Barta's bound for the XXZ model on a ring of 15 with third-neighbour bonds

For 15 spins 1/2, H = Σ (−SᵢˣSⱼˣ − SᵢʸSⱼʸ + 0.5 SᵢᶻSⱼᶻ) over 30 bonds: the path 1–2–…–15, 1–4, 1–13, 1–15, 2–5, 2–14, 3–6, 3–15, 4–7, 5–8, 6–9, 7–10, 8–11, 9–12, 10–13, 11–14, 12–15. Bound the lowest energy E with total Sᶻ = 1/2, and the step from E to the lowest energy with Sᶻ = 3/2.

Bounds are rounded outwards (lower ones down, upper ones up) unless marked “about”, and the stars' minima are rounded down. Errors and the step's range come from the printed bounds.

Every exchange element is −1/2, though the graph has odd loops, so E ≥ min Hψ/ψ for any ψ > 0 on the 6435 configurations with 7 spins down. If a counts antiparallel bonds, ψ = 1 has Hψ/ψ = 3.75 − 0.75a. As a is at most 26 and averages 30×2×7×8/(15×14) = 16, −15.75 ≤ E ≤ −8.250.

Take ψ = tᵃ with t = 1.15. Exchanging an antiparallel bond's spins adds −½t^(the change in a) to the diagonal energy. The worst configuration at each a:
a | configurations | down spins of the worst | Hψ/ψ
26 | 15 | {1,3,5,7,9,11,13} | −2.75 − ½(2 + 4t⁻² + 6t⁻⁴ + 14t⁻⁶) ≥ −10.004
24 | 30 | {1,2,4,6,8,10,12} | −2.25 − ½(2t² + 1 + 3t⁻² + 9t⁻⁴ + 9t⁻⁶) ≥ −9.726
22 | 135 | {1,2,3,6,8,10,12} | −1.75 − ½(t⁴ + t² + 3 + 4t⁻² + 10t⁻⁴ + 3t⁻⁶) ≥ −9.806
20 | 495 | {1,2,3,7,8,10,12} | −1.25 − ½(t⁴ + 2t² + 3 + 10t⁻² + 4t⁻⁴) ≥ −9.872
18 | 1275 | {1,2,3,7,8,11,12} | −0.75 − ½(6t² + 6 + 6t⁻²) ≥ −9.986
16 | 2340 | {1,2,3,4,9,10,11} | −0.25 − ½(10t² + 6) ≥ −9.863
14 | 1545 | {1,2,3,6,9,10,13} | 0.25 − ½(2t⁴ + 12t²) ≥ −9.435
12 | 495 | {1,2,4,5,7,10,13} | 0.75 − ½(t⁶ + 4t⁴ + 7t²) ≥ −8.534
10 | 90 | {1…6,9} | 1.25 − ½(t⁶ + 5t⁴ + 3t² + 1) ≥ −6.763
8 | 15 | {1…7} | 1.75 − ½(2t⁶ + 4t⁴ + 2t²) ≥ −5.384
So E ≥ −10.004. Raising t worsens the row a = 18, and lowering it a = 26. Numerically, those values of a hold 28% and 5.2% of the true state's weight.

For comparison, a star of d bonds with Sᶻ = m has its lowest level at −Δ/4 − ½√((d+1)²/4 + (Δ² − 1)m²) if |m| ≤ (d − 1)/2, where Δ = 0.5 is the zz coupling. Its polarized states, at Δd/4, lie higher. H is half the sum of the stars of 4 bonds around every site, with the minima −0.125 − ½√(2.5² − 0.75×0.5²), so E ≥ ½(−15×1.357) = −10.1775.

The eigenvector certifies −9.22499 ≤ E ≤ −9.22498. Barta's and Rayleigh's bounds, each optimized, with parameters counted after symmetry and errors relative to that upper end:
  tᵃ (1 parameter): −9.988 (8.3%) and −9.130 (1.0%)
  a factor per bond and site (2 parameters): −9.988 (8.3%) and −9.130 (1.0%)
  + pairs at distance 2 (5 parameters): −9.720 (5.4%) and −9.206 (0.21%)
  + all pairs (6 parameters): −9.541 (3.4%) and −9.210 (0.16%)
Rayleigh's best t is about 1.186, and at its unrounded value Barta's bound is about −10.3.

With 6 spins down, such functions give [−8.99, −8.6747]. So by them alone the step lies between −8.99 + 9.21 = 0.22 and −8.6747 + 9.541 = 0.8663. That sector's eigenvector certifies [−8.68233, −8.68232], and the two eigenvectors narrow the difference to [0.54265, 0.54267].